A lower bound worked in full for H₂CCHCO, (3e, 3o)

The model geometry is planar Cs, with these bond lengths in Å: C1–O 1.16; C1–C2 1.34; C2–C3 1.41; C2–H1 1.10; C3–H2 1.08; C3–H3 1.09. Angles: O–C1–C2 180°, C1–C2–C3 127°, H1–C2–C3 120°, H2–C3–C2 120°, H3–C3–C2 122°. Dihedral: C1–C2–C3–H2 180°. H is the Coulomb Hamiltonian of 3 electrons in the 3 natural orbitals of a ²A″ CASSCF/cc-pVDZ solution, with 13 inner orbitals (11 a′, 2 a″) kept full.

Orbitals (Cs labels; main atomic weights):
1 (a′): σ(C2–H1); C2 2p 43%, H1 1s 42%
2 (a″): π on C3; C3 2p 80%, C1 2p 12%
3 (a′): σ*(C2–H1); H1 1s 55%, C2 2p 26%

With E_pq = Σ_σ a†_pσ a_qσ, and leaving out the constant energy of the nuclei and inner orbitals, H = Σ h_pq E_pq + ½ Σ (pq|rs)(E_pq E_rs − δ_qr E_ps). The integrals below, rounded to whole millihartrees (mEh), define this finite model, whose lower bounds say nothing about the continuum. Those not related to them by permutation symmetry are zero.
h₁₁ = −1601, h₂₂ = −836, h₃₃ = −733, h₁₃ = −40
(11|11) = 670, (22|22) = 441, (33|33) = 711, (11|22) = 267, (11|33) = 663, (22|33) = 264
(12|12) = 2, (13|13) = 166, (23|23) = 1
(11|13) = −1, (12|23) = 1, (13|22) = 40, (13|33) = −19

Enclose its lowest doublet energy E by a trial state and a certificate short enough to check.

Energy bounds are rounded outwards (lower ones down, upper ones up), and floors on eigenvalues and the certificate's constant are rounded down. Gaps come from the printed energies.

The determinant Φ with occupations |210⟩ has E₀ = 2h₁₁ + h₂₂ + (11|11) + 2(11|22) − (12|12) = −2836. These orthogonal functions have its spin:
E₃₁²Φ/2, with coupling to Φ (13|13) = 166, lies −2h₁₁ + 2h₃₃ − (11|11) + (33|33) − 2(11|22) + 2(22|33) + (12|12) − (23|23) = 1772 above it
On Φ and these, H − E₀ has the lower triangle [0; 166, 1772]. The coefficients 1, −0.09 give E ≤ −2836 − 15.5268/1.0081 ≤ −2851.40. Full CI, which is numerically exact, gives E ≤ −2851.419, so the correlation energy E₀ − E is 15.419 mEh.

On 3 electrons, H is a sum over pairs of K = (h + h′)/2 + v, where h and h′ act on the pair's two electrons and v is their repulsion. A doublet has on average 1.5 singlet and 1.5 triplet pairs. Each costs at least K's lowest eigenvalue for its spin (the D condition). The normalized pair 11 has 2×(−1601)/2 + 670 = −931.0, and 12 has (−1601 − 836)/2 + 267 ± 2. Here are K's blocks, as rounded lower triangles, each with a floor on its eigenvalues that was proved by exact elimination.
Singlet 11, 13, 22, 33: [−931.0; −29.7, −338.0; 2.0, 1.4, −395.0; 166.0, −55.2, 1.0, −22.0] ≥ −961.0
Singlet 12, 23: [−949.5; 21.0, −519.5] ≥ −950.6
Triplet 12, 23: [−953.5; −19.0, −521.5] ≥ −954.4
Triplet 13: −670.0
So E ≥ −1.5×961.0 − 1.5×954.4 = −2873.1, a gap of 141% of the correlation energy.

Holes give the Q condition. The full shell has the Fock elements F₁₁ = −1601 + 670 + 2×267 − 2 + 2×663 − 166 = 761, F₂₂ = −836 + 441 + 2×267 − 2 + 2×264 − 1 = 664, F₃₃ = −733 + 711 + 2×663 − 166 + 2×264 − 1 = 1665 and F₁₃ = 19, and the energy tr(h + F) = −80. Its 3 holes have −F for h and the same repulsion, and form 1.5 singlet and 1.5 triplet pairs.
Singlet 11, 13, 22, 33: [−91.0; −14.8, −384.0; 2.0, 1.4, −223.0; 166.0, −40.3, 1.0, −954.0] ≥ −987.1
Singlet 12, 23: [−443.5; 31.5, −899.5] ≥ −901.7
Triplet 12, 23: [−447.5; −29.5, −901.5] ≥ −903.5
Triplet 13: −716.0
So E ≥ −80 − 1.5×987.1 − 1.5×903.5 = −2915.9, a gap of 418%.

Subtracting squares first does better. Let γ_pq = ⟨E_pq⟩ and Γ_pq,rs = Σ_στ ⟨a†_pσ a†_qτ a_sτ a_rσ⟩ = Γ_qp,sr = Γ_rs,pq in a real state, so that ⟨H⟩ = Σ h_pq γ_pq + ½ Σ (pr|qs) Γ_pq,rs. ‖B‖² is ⟨B†B⟩ summed over any spin components, P†_pq = a†_p↑a†_q↓ + a†_q↑a†_p↓ (one term if p = q), and σ_pq = a†_p σ a_q with Pauli's matrices.
s₁ = ‖σ₁₃ − 0.09σ₃₁‖² = 0.0243γ₁₁ + 3γ₃₃ − 2.0162Γ₁₃,₁₃ − 1.0081Γ₁₃,₃₁ + 0.54Γ₁₁,₃₃
s₂ = ‖P†₁₁ − 0.68P†₁₃ + 0.09P†₃₃‖² = 1.9329 − 1.4624γ₁₁ − 0.4705γ₃₃ + 1.4824γ₁₃ + 0.5Γ₁₁,₁₁ + 0.4624Γ₁₃,₁₃ + 0.4624Γ₁₃,₃₁ + 0.00405Γ₃₃,₃₃ − 1.36Γ₁₁,₁₃ + 0.09Γ₁₁,₃₃ − 0.1224Γ₁₃,₃₃
s₃ = ‖P†₁₃ + 0.67P†₁₁ + 0.06P†₃₃‖² = 2.4525 − 1.4489γ₁₁ − 1.0036γ₃₃ − 1.46γ₁₃ + 0.22445Γ₁₁,₁₁ + Γ₁₃,₁₃ + Γ₁₃,₃₁ + 0.0018Γ₃₃,₃₃ + 1.34Γ₁₁,₁₃ + 0.0402Γ₁₁,₃₃ + 0.12Γ₁₃,₃₃

In ⟨H⟩ − 161.2s₁ − 269s₂ − 219.3s₃, these coefficients change:
constant: −1.9329×269 − 2.4525×219.3 ≥ −1057.79
γ₁₁: −1601 − 0.0243×161.2 + 1.4624×269 + 1.4489×219.3 ≈ −893.79
γ₃₃: −733 − 3×161.2 + 0.4705×269 + 1.0036×219.3 ≈ −869.95
γ₁₃: −80 − 1.4824×269 + 1.46×219.3 ≈ −158.59
Γ₁₁,₁₁: 335 − 0.5×269 − 0.22445×219.3 ≈ 151.28
Γ₁₃,₁₃: 663 + 2.0162×161.2 − 0.4624×269 − 219.3 ≈ 644.33
Γ₁₃,₃₁: 166 + 1.0081×161.2 − 0.4624×269 − 219.3 ≈ −15.18
Γ₃₃,₃₃: 355.5 − 0.00405×269 − 0.0018×219.3 ≈ 354.02
Γ₁₁,₁₃: −2 + 1.36×269 − 1.34×219.3 ≈ 69.98
Γ₁₁,₃₃: 166 − 0.54×161.2 − 0.09×269 − 0.0402×219.3 ≈ 45.93
Γ₁₃,₃₃: −38 + 0.1224×269 − 0.12×219.3 ≈ −31.39
Sharing each, unrounded, among its equal moments gives new integrals, and a new K.
Singlet 11, 13, 22, 33: [−591.23; −6.59, −252.72; 2.00, 1.41, −395.00; 45.93, −78.27, 1.00, −161.91] ≥ −596.12
Singlet 12, 23: [−595.89; 1.35, −587.97] ≥ −596.12
Triplet 12, 23: [−599.89; 0.65, −589.97] ≥ −599.94
Triplet 13: at least −222.37
So E ≥ −1057.79 − 1.5×596.12 − 1.5×599.94 = −2851.88, a gap of 3.0%, and with the short trial state −2851.88 ≤ E ≤ −2851.40.

What each square buys, with the weights optimized afresh each time:
square | E ≥ with those up to it | E ≥ with all but it
s₁ | −2863.4 | −2861.2
s₂ | −2852.3 | −2863.4
s₃ | −2851.9 | −2852.3

A semidefinite program over all squares of aa, a†a† and a†a (DQG) certifies −2851.421 (within 0.002 mEh).